Gap of a frustration-free condensate with 4 modes

N bosons with annihilators a, b, c, d have the Hamiltonian H/N, where H = 2B₁†B₁ + 3B₂†B₂ + 2B₃†B₃ and
B₁ = ac − b²
B₂ = ad − 2bc
B₃ = bd − 2c²
Bound the least nonzero level Δ as N → ∞.

All bounds are rounded outwards (lower ones down, upper ones up). The percentage width comes from the printed bounds.

H is a sum of positive terms hᵢⱼ, one for each pair of particles. On monomials in the creation operators it acts by differentiation, and is an integer matrix. It conserves n(b) + 2n(c) + 3n(d). Two particles: H = [[2,−4], [−2,4]] on ac,b²; H = [[3,−6], [−6,12]] on ad,bc; H = [[2,−8], [−4,16]] on bd,c²; and H = 0 on any other pair. So a pair term has norm 18.

Upper bounds. A condensate φ on which every B vanishes has zero energy. Move one boson to an eigenvector of the weighted sum of ∇B∇Bᵀ/|φ|². That state is an eigenstate of H/N up to an error of order 1/√N, so each nonzero eigenvalue x is at least Δ. A search for condensates with low x gave these examples. By amplitudes a:b:c:d,
1:0:0:0 has [[0,0,0,0], [0,0,0,0], [0,0,2,0], [0,0,0,3]], x²(x − 2)(x − 3) = 0, so Δ ≤ 2.
0:0:0:1 has [[3,0,0,0], [0,2,0,0], [0,0,0,0], [0,0,0,0]], x²(x − 2)(x − 3) = 0, so Δ ≤ 2.
32:8:2:1 has [[11,−76,80,96], [−76,562,−848,−368], [80,−848,2944,−1664], [96,−368,−1664,3200]]/1093, x²(1194649x² − 7341681x + 9302678) = 0, so Δ ≤ 1.787.
1:1:1:2 has [[14,−16,−10,6], [−16,28,−8,−2], [−10,−8,46,−14], [6,−2,−14,5]]/7, x²(49x² − 651x + 2108) = 0, so Δ ≤ (93 − √217)/14 ≤ 5.591.
1:2:4:16 has [[800,−416,−184,48], [−416,736,−424,40], [−184,−424,562,−76], [48,40,−76,11]]/277, x²(76729x² − 584193x + 1078742) = 0, so Δ ≤ 3.149.

Lower bounds. H² sums products of pair terms that coincide (≥ 0), share one particle (T) or are disjoint (R ≥ 0). If T + tR ≥ κH for n particles and some fixed t, averaging over the n-subsets of N particles gives T + tR(n − 3)/(N − 3) ≥ κH(N − 2)/(n − 2). For large N the left side is at most H², so Δ ≥ κ/(n − 2). For n = 3, κ is the least generalized eigenvalue away from the zero mode. On the classes of connected states on which H acts, leaving out repeated spectra:
a²c,ab²: H = [[4,−4], [−4,4]], T = [[8,−8], [−8,8]], κ = 2
a²d,abc,b³: H = [[6,−6,0], [−12,14,−12], [0,−2,12]], T = [[18,−30,72], [−60,100,−240], [24,−40,96]], κ(κ − 11) = 0, κ = 0
abd,ac²,b²c: H = [[5,−8,−12], [−4,20,−4], [−6,−4,28]], T = [[48,−8,−184], [−4,136,−120], [−92,−120,488]], 17κ² − 394κ + 1624 = 0, κ = 5.363
acd,b²d,bc²: H = [[5,−4,−12], [−2,8,−8], [−6,−8,40]], T = [[48,68,−328], [34,40,−216], [−164,−216,1088]], 4κ² − 107κ − 49 = 0, κ = −0.4504
ad²,bcd,c³: H = [[6,−6,0], [−12,14,−24], [0,−4,48]], T = [[18,−30,144], [−60,148,−1056], [48,−176,1536]], κ² − 35κ + 72 = 0, κ = (35 − √937)/2
That proves nothing.
For n = 4, t = 1, κ is the least generalized eigenvalue away from the zero mode. On the classes of connected states on which H acts, leaving out repeated spectra:
a³c,a²b²: H = [[6,−4], [−6,4]], T + R = [[24,−16], [−24,16]], κ = 4
a³d,a²bc,ab³: H = [[9,−6,0], [−18,16,−12], [0,−4,12]], T + R = [[54,−60,72], [−180,208,−264], [72,−88,120]], κ² − 16κ + 12 = 0, κ = 8 − 2√13
a²bd,a²c²,ab²c,b⁴: H = [[8,−8,−12,0], [−4,24,−4,0], [−12,−8,30,−24], [0,0,−2,24]], T + R = [[114,−16,−244,288], [−8,304,−144,96], [−244,−288,728,−1152], [24,16,−96,480]], 10κ³ − 515κ² + 7898κ − 37040 = 0, κ = 9.398
a²cd,ab²d,abc²,b³c: H = [[10,−4,−12,0], [−4,11,−8,−18], [−12,−8,44,−12], [0,−6,−4,48]], T + R = [[146,36,−436,216], [36,168,−176,−696], [−436,−176,1520,−888], [72,−232,−296,1848]], 143κ³ − 10681κ² + 209262κ − 547376 = 0, κ = 3.080
a²d²,abcd,ac³,b³d,b²c²: H = [[12,−6,0,0,0], [−24,19,−24,−12,−24], [0,−4,54,0,−4], [0,−2,0,18,−8], [0,−6,−6,−12,68]], T + R = [[108,−96,144,72,144], [−384,496,−1176,−84,−1536], [96,−196,2136,96,−368], [48,−14,96,264,−496], [144,−384,−552,−744,3856]], 35κ⁴ − 4023κ³ + 141652κ² − 1562916κ + 3643920 = 0, κ = 3.155
abd²,ac²d,b²cd,bc³: H = [[10,−8,−12,0], [−8,23,−4,−18], [−12,−4,32,−24], [0,−6,−8,84]], T + R = [[146,−72,−292,432], [−72,360,44,−1560], [−292,44,920,−2280], [144,−520,−760,5952]], 67κ³ − 6845κ² + 157440κ − 903646 = 0, κ = 8.850
acd²,b²d²,bc²d,c⁴: H = [[8,−4,−12,0], [−2,12,−8,0], [−12,−16,42,−48], [0,0,−4,96]], T + R = [[114,136,−388,576], [68,112,−264,384], [−388,−528,1544,−5760], [48,64,−480,7680]], 11κ³ − 1231κ² + 27640κ − 34048 = 0, κ = 1.307
ad³,bcd²,c³d: H = [[9,−6,0], [−18,16,−24], [0,−8,48]], T + R = [[54,−60,144], [−180,304,−1104], [144,−368,1632]], κ² − 40κ + 156 = 0, κ = 20 − 2√61
So Δ ≥ 0.394.

Lower bounds on Δ as n grows. Knabe's version uses only the n-particle gap ε and the pair term's norm, and the other columns are κ/(n − 2):
n | largest matrix | gap ε of H ≥ | Knabe (ε − 18)/(n − 2) | t = 0 | t = 1 | t = 100 | seconds
3 | 3 | 8 | none | fails (≈ −0.45) | fails (≈ −0.45) | fails (≈ −0.45) | 0.01
4 | 5 | 10 | none | 0.244 | 0.394 | 0.394 | 0.05
5 | 6 | 12 | none | 0.627 | 0.627 | 0.627 | 0.08
7 | 10 | 14.33 | none | 0.906 | 0.906 | 0.906 | 0.1
10 | 18 | 18.59 | 0.0737 | 1.13 | 1.13 | 1.13 | 0.2
15 | 36 | 26.6 | 43/65 | 1.34 | 1.34 | 1.34 | 0.4
25 | 91 | 44.14 | 1.13 | 1.52 | 1.54 | 1.54 | 1

So 1.54 ≤ Δ ≤ 1.787, a width of 14% of the upper bound. A worst state (uncertified) at n = 25, t = 100 has mean composition 93:4:1:2%, against 94:6:<1:<1% for the best condensate above.